A quantum dot of 14 unit cubes in two layers

Layer 1:
· · · A ·
B C D E F
G H I J ·
· K · · ·

Layer 2:
· · · · ·
· L M · ·
· · N · ·
· · · · ·

Layers are stacked along z, with x to the right and y up the page. Bound the lowest eigenvalue λ of the continuum −∇² in the union of A to N, with ψ = 0 on its surface. Where is the coarse lower bound's slack?

Bounds are rounded outwards (lower ones down, upper ones up). Gaps come from the printed bounds.

Enlarging the dot lowers λ, so the enclosing 5×4×2 box gives λ ≥ π²(1/25 + 1/16 + 1/4) ≥ 3.479. The ball of the same volume 14, with a radius just under 1.4952, lies lower too (Faber–Krahn), so λ ≥ π²/1.4952² ≥ 4.414. Along a wall-to-wall chord of length ℓ, the kinetic energy is at least π²/ℓ² per unit probability. Summed over the axis-parallel chords through a point, 1/ℓ² is 1/25 + 1/9 + 1/4 = 361/900 in C; 1/25 + 1/4 + 1/4 = 27/50 in D; 1/16 + 1/4 + 1/4 = 9/16 in I; 1/4 + 1/4 + 1/4 = 3/4 in M; 1/25 + 1/9 + 1 = 259/225 in E; 1/16 + 1/9 + 1 = 169/144 in H and J; and no less in A, B, F, G, K, L and N. So λ ≥ 361π²/900 ≥ 3.958.

A plane section, which costs at least its own lowest level (certified separately), can replace two of the chords. Each cube then pays for its section and for the chord normal to it.

normal | sections and their lower bounds | a cheapest cube | λ ≥
x | DIMN 4.93; CHKL 9.35; AEJ 10.96; BG 12.33; F 19.73 | D: 4.93 + π²/25 | 5.32
y | BCDEFLM 4.48; GHIJN 8.03; A, K 19.73 | C: 4.48 + π²/9 | 5.57
z | ABCDEFGHIJK 2.81; LMN 9.58 | C: 2.81 + π²/4 | 5.27

The inscribed 4×2×1 box BCDEGHIJ gives λ ≤ 21π²/16 ≤ 12.96. A better trial state mixes the normalized ground states of four boxes, each extended by zero: u₁ on BCDEGHIJ (4×2×1, level 12.96), u₂ on CDLM (2×1×2, level 14.81), u₃ on DIMN (1×2×2, level 14.81) and u₄ on BCDEF (5×1×1, level 20.14). Where they overlap, (∫uᵢuⱼ, ∫∇uᵢ·∇uⱼ) is (0.305, 1.70) for u₁u₂; (0.347, 1.94) for u₁u₃; (0.559, 7.10) for u₁u₄; (0.360, 2.67) for u₂u₃; (0.443, 5.63) for u₂u₄; (0.204, 1.08) for u₃u₄. These are rounded to the safe side, and ψ = 10u₁ + 6u₂ + 6u₃ − u₄ has ∫ψ² ≥ 258.216 and ∫|∇ψ|² ≤ 2788.98, so λ ≤ 10.81.

Hersch's method gives each shared face its own number p, and adds p∫ψ² over that face to the energy on one side and −p∫ψ² on the other, which changes nothing in total. Each cube then separates into intervals with these Robin coefficients at their ends (∞ at walls), and λ is at least the lowest cube's level. The table gives each interval's two coefficients and its ground state, with rounded constants and coordinates measured within the cube, and adds up the exact levels, each rounded down.

cube | x ends: ground state | y | z | level ≥
A | (∞, ∞): sin(πx) | (−3.3, ∞): sinh(3.29(1−y)) | (∞, ∞): sin(πz) | 9.86 − 10.83 + 9.86 = 8.89
B | (∞, −2.2): sinh(2.14x) | (0.5, ∞): sin(1.84(1−y)) | (∞, ∞): sin(πz) | −4.58 + 3.37 + 9.86 = 8.65
C | (2.2, −0.6): sin(0.426x + 0.19) | (1, ∞): sin(2.03(1−y)) | (∞, 1.2): sin(2.09z) | 0.18 + 4.11 + 4.37 = 8.66
D | (0.6, 1.7): cos(1.33x − 0.42) | (0.3, ∞): sin(1.74(1−y)) | (∞, 0.8): sin(1.96z) | 1.77 + 3.03 + 3.83 = 8.63
E | (−1.7, 3.3): sinh(1.66(1−x) + 0.55) | (0.1, 3.3): sin(1.28(1−y) + 0.37) | (∞, ∞): sin(πz) | −2.76 + 1.63 + 9.86 = 8.73
F | (−3.3, ∞): sinh(3.29(1−x)) | (∞, ∞): sin(πy) | (∞, ∞): sin(πz) | −10.83 + 9.86 + 9.86 = 8.89
G | (∞, −1.7): sinh(1.55x) | (∞, −0.5): sin(1.17y) | (∞, ∞): sin(πz) | −2.42 + 1.35 + 9.86 = 8.79
H | (1.7, −0.9): sinh(0.762x + 0.48) | (3.3, −1): sinh(0.758y + 0.23) | (∞, ∞): sin(πz) | −0.59 − 0.58 + 9.86 = 8.69
I | (0.9, 1.9): cos(1.46x − 0.55) | (∞, −0.3): sin(1.35y) | (∞, 1.5): sin(2.17z) | 2.14 + 1.82 + 4.72 = 8.68
J | (−1.9, ∞): sinh(1.80(1−x)) | (∞, −0.1): sin(1.50y) | (∞, ∞): sin(πz) | −3.24 + 2.26 + 9.86 = 8.88
K | (∞, ∞): sin(πx) | (∞, −3.3): sinh(3.29y) | (∞, ∞): sin(πz) | 9.86 − 10.83 + 9.86 = 8.89
L | (∞, −1.1): sinh(0.553x) | (∞, ∞): sin(πy) | (−1.2, ∞): sinh(0.790(1−z)) | −0.31 + 9.86 − 0.63 = 8.92
M | (1.1, ∞): sin(2.06(1−x)) | (0.8, ∞): sin(1.96(1−y)) | (−0.8, ∞): sin(0.759(1−z)) | 4.24 + 3.83 + 0.57 = 8.64
N | (∞, ∞): sin(πx) | (∞, −0.8): sin(0.759y) | (−1.5, ∞): sinh(1.29(1−z)) | 9.86 + 0.57 − 1.66 = 8.77

Hence λ ≥ 8.63, set by D, which beats the planes' 5.57. Subdividing tightens this. Each row below uses the optimal p on its grid for the lower bound, and Rayleigh–Ritz with piecewise triquadratic functions for the upper one. Graded parts grow as 1:3:5 from both ends.

parts per side | numbers p | functions | lower | upper | gap/upper | time
1 | 18 | 37 | 8.70 | 9.86 | 12% | 10 ms
2 equal | 240 | 555 | 8.91 | 9.65 | 7.7% | 40 ms
4 equal | 2304 | 5719 | 9.19 | 9.56 | 3.9% | 0.4 s
4 graded | 2304 | 5719 | 9.29 | 9.54 | 2.6% | 0.5 s
6 graded | 8208 | 20867 | 9.39 | 9.52 | 1.4% | 3.5 s

With undivided cubes, the best p makes all 14 levels equal, and their Lagrange multipliers act as probabilities. On the best trial state the 14 inequalities have a total slack of 9.52 − 8.70 ≈ 0.82. The shares, uncertified, are:

cube | multiplier | trial probability | slack
D | 26.4% | 30.4% | 19.7%
I | 20.6% | 21.3% | 22.9%
C | 13.8% | 14.0% | 18.9%
M | 13.3% | 12.2% | 16.3%
H | 7.4% | 6.7% | 6.4%
N | 6.5% | 5.5% | 4.6%
L | 5.2% | 3.9% | 5.4%
E | 3.2% | 2.8% | 3.5%
J | 2.2% | 2.1% | 1.6%
B | 0.7% | 0.6% | 0.3%
the other four together | 0.7% | 0.5% | 0.4%